60 electrons with spin and two valleys in a two-dimensional parabolic dot

N = 60 electrons with spin and two valleys have H = Σ½(pᵢ² + rᵢ²) + ΣV(rᵢⱼ) on ℝ², in oscillator units, with V = 1/r for each of 1770 pair distances r. E is the ground-state energy.

Bounds are rounded outwards (lower ones down, upper ones up). Gaps come from the printed numbers.

Filling shells gives 4 × 1 + 8 × 2 + 12 × 3 + 16 × 4 + 20 × 5 = 220 for V = 0, of which 219 is internal. Keeping fractions x of the internal kinetic energy and y of the trap leaves 219√(xy).

Tangent: convexity in r² gives 1/r ≥ 3/(2 × 4.2) − r²/(2 × 4.2³). Over 1770 pairs that uses 60 × 1/4.2³ = 0.80985 of the trap, so E ≥ 1 + 219√0.19015 + 2655/4.2, at least 728.64.

Pairs: give them 0.3 of the kinetic energy and 0.88 of the trap, as 0.6p²/60 + 0.88r²/120 + 1/r each. Its levels are certified to be at least 0.3819 if even and 0.3825 if odd, and the Young diagram [4¹⁵] allows the most even pairs, (1770 − 330)/2 = 720. So E ≥ 1 + 219√(0.7 × 0.12) + 720 × 0.3819 + 1050 × 0.3825 ≥ 741.06. Giving them everything, as Hall and Post do, yields 732.30.

Onsager: centre a countercharge 60 on the centre of mass, ρ = 0, with surface density ∝ √(5.45² − ρ²). In the plane its potential is at least 45π(1 − ρ²/59.405)/5.45, and its self-energy is 1080π/5.45. Spreading each electron on a sphere of radius 5.45/√180 costs at most √180/5.45. As field energy is positive, ΣV + 0.87332 × ½Σρᵢ² ≥ 1 × (933.831 − 147.704) up to rounding, so E ≥ 1 + 219√0.12668 + 786.127, at least 865.07.

From above, take the closed-shell determinant at internal frequency Ω. By relative quanta q, with 1/r in units of √(πΩ/2):
q | pairs | ⟨1/r⟩ | product
0 | 12645/64 | 1 | 197.578
1 | 825/2 | 1/2 | 206.250
2 | 2025/8 | 1/2 | 126.563
3 | 2925/8 | 3/8 | 137.109
4 | 5625/32 | 3/8 | 65.918
5 | 825/4 | 5/16 | 64.453
6 | 315/4 | 5/16 | 24.609
7 | 525/8 | 35/128 | 17.944
8 | 945/64 | 35/128 | 4.037
The sum is 844.461, so the energy is 1 + 109.5(Ω + 1/Ω) + 1058.375√Ω, and Ω = 0.32 gives E ≤ 976.94.

Relative to the shift 976.94 − 220, the gaps are 33% for the tangent, 31% for pairs and 15% for Onsager, so 865.07 ≤ E ≤ 976.94.

For other N:
N | free | tangent point | tangent bound | radius | Onsager | Ω | upper
30 | 80 | 3.4 | 231.34 | 4.45 | 258.10 | 0.37 | 306.76
59 | 215 | 4.15 | 708.83 | 5.45 | 840.36 | 0.33 | 950.04
61 | 226 | 4.2 | 749.13 | 5.5 | 890.42 | 0.32 | 1004.62
120 | 624 | 5.2 | 2299.12 | 6.8 | 2857.70 | 0.29 | 3114.27